Rotational levels of ⁶⁹Ga¹²C up to J = 80

For the ⁴Σ⁻ state of ⁶⁹Ga¹²C, with electron spin ignored, let ρ = r/(2.004 Å) > 0 be the scaled bond length and z = 1 − 1/ρ. At rotational quantum number J, in cm⁻¹,

H_J = 0.4107(−d²/dρ² + J(J + 1)/ρ²) + V, V = 191000z² − 177000z³ − 86000z⁴ − 197000z⁵ + 2500000z⁶.

The constant B = 0.4107 belongs to the reduced mass 10.221 u. V was fitted to CCSD(T)/def2-TZVPP energies from 1.75 to 2.49 Å (rms error 2 cm⁻¹ about its unrounded minimum) and made to keep a single well outside that range; the rounded numbers define H_J.

Bound the lowest eigenvalue E(J) for J ≤ 80, and the rotational constant B₀ = 0.4107⟨1/ρ²⟩ of the J = 0 state. All claims are about this model, not about experiment.

Bounds, including the coefficients of linear ones, the range of B₀'s percentage change and any figure marked "at least", are rounded outwards (lower ones down, upper ones up). Gaps and percentages come from the printed numbers.

By Sturm's theorem V ≥ 145300(z − 0.00026)² − 0.05 for all z < 1. The right side is Kratzer's potential, 145300/ρ² − 290524.4/ρ + 145224.4. Its 1/ρ² term joins the centrifugal one, leaving a Coulomb problem at any J. With g = 145300/0.4107 = 353786.219 and n = ½ + √(g + (J + ½)²),

E(J) ≥ 145300·0.99974²·(1 − g/n²) − 0.05.

At J = 0, n = 595.299520 and E ≥ 243.9; at J = 80, n = 600.722016 and E ≥ 2849.4. The curve 144000z², also under V and with its own g = 350620.891, gives a lower bound β on the next level when n is raised by 1.

Trial functions ρ^p exp(−bρ) have rational moments. For J = 0 take p = 681.7 and b = 680, so that (1363.4 − k)⟨zᵏ⁺¹⟩ = (3.4 − 2k)⟨zᵏ⟩ + k⟨zᵏ⁻¹⟩ and ⟨z⟩ = 0.00249, ⟨z²⟩ = 0.000736561, ⟨z³⟩ = 3.34×10⁻⁶, ⟨z⁴⟩ = 1.62×10⁻⁶, ⟨z⁵⟩ = 4.35×10⁻⁹ and ⟨z⁶⟩ = 5.93×10⁻⁹. The kinetic energy is 0.4107·680²/1362.4 = 139.392 and ⟨V⟩ = 140.683 − 0.591 − 0.139 − 0.001 + 0.015. The sum ε, rounded up below, is an upper bound, and with the variance σ² Temple's lower bound is ε − σ²/(β − ε).

J | Kratzer's bound | p | b | ε | σ² | β | Temple's bound
0 | 243.9 | 681.7 | 680 | 279.36 | 75.5 | 726.9 | 279.19
20 | 415.6 | 682.3 | 680 | 450.97 | 75.1 | 897.8 | 450.79
40 | 912.3 | 679.1 | 675 | 947.68 | 75.6 | 1392.2 | 947.50
60 | 1727.1 | 677.04 | 670 | 1764.32 | 74.9 | 2203.3 | 1764.14
80 | 2849.4 | 672.1 | 661 | 2892.34 | 75.7 | 3320.2 | 2892.15

At J = 80 the gap between the bounds, relative to the rotational energy 2613, is 1.6% with Kratzer's curve (200 ms) and 0.0073% with Temple's (50 ms, given β). Mixing in the powers ρ^(p−2) to ρ^(p+2) gives [2892.286895, 2892.286974], or 3.0×10⁻⁶% (3 ms, given β, p and b), and with ρ^(p−4) to ρ^(p+4) the gap is 3.8×10⁻⁸% (5 ms). Those nine functions give 279.314141 ≤ E(0) ≤ 279.314142, 450.919716 ≤ E(20) ≤ 450.919717, 947.626326 ≤ E(40) ≤ 947.626327, 1764.265564 ≤ E(60) ≤ 1764.265565 and 2892.286963 ≤ E(80) ≤ 2892.286964.

H_J is linear in λ = J(J + 1), so E is a minimum of linear functions and concave in λ. It lies above the chord from λ = 0 to 6480, and below the line given by the J = 0 trial function, whose ⟨1/ρ²⟩ is 1360²/(1363.4·1362.4). For all 81 values of J at once,

279.314 + 0.403236λ ≤ E(J) ≤ 279.36 + 0.408955λ.

At J = 40 (λ = 1640) this reads 940.62104 ≤ E ≤ 950.0462. The chord loses 7.0 there, against 35 for Kratzer's curve.

B₀ is the slope at λ = 0, so it lies between the slopes of the chords on either side. The operator is just as well defined for the unphysical λ = ±¼. Thirteen functions give E ≥ 279.211902155 at λ = −¼, E ≤ 279.314141122 at 0 and E ≥ 279.416379977 at ¼, so 0.40895542 ≤ B₀ ≤ 0.40895587. Zero-point motion thus changes the rotational constant of ⁶⁹Ga¹²C by −0.4248% to −0.4246%. Dunham's first-order estimate, with ω = 2√(0.4107·191000) and a₁ = −177000/191000 − 2, is B + 3B²(1 + a₁)/ω = 0.40895949, too high by at least 3.6×10⁻⁶.

Concavity also makes the rigid rotor E(0) + B₀λ an upper bound. Its certified excess, beside the usual centrifugal estimate (0.4107²/191000)λ², is:

J | excess | estimate
20 | [0.15570, 0.15590] | 0.155781
40 | [2.37470, 2.37545] | 2.375219
60 | [11.8254, 11.8271] | 11.82982
80 | [37.0582, 37.0613] | 37.0822

At J = 80 the estimate is too high by at least 0.020.

Gaps and ratios use the printed bounds unless stated. Intermediate decimals and uncertified values are each rounded from full precision.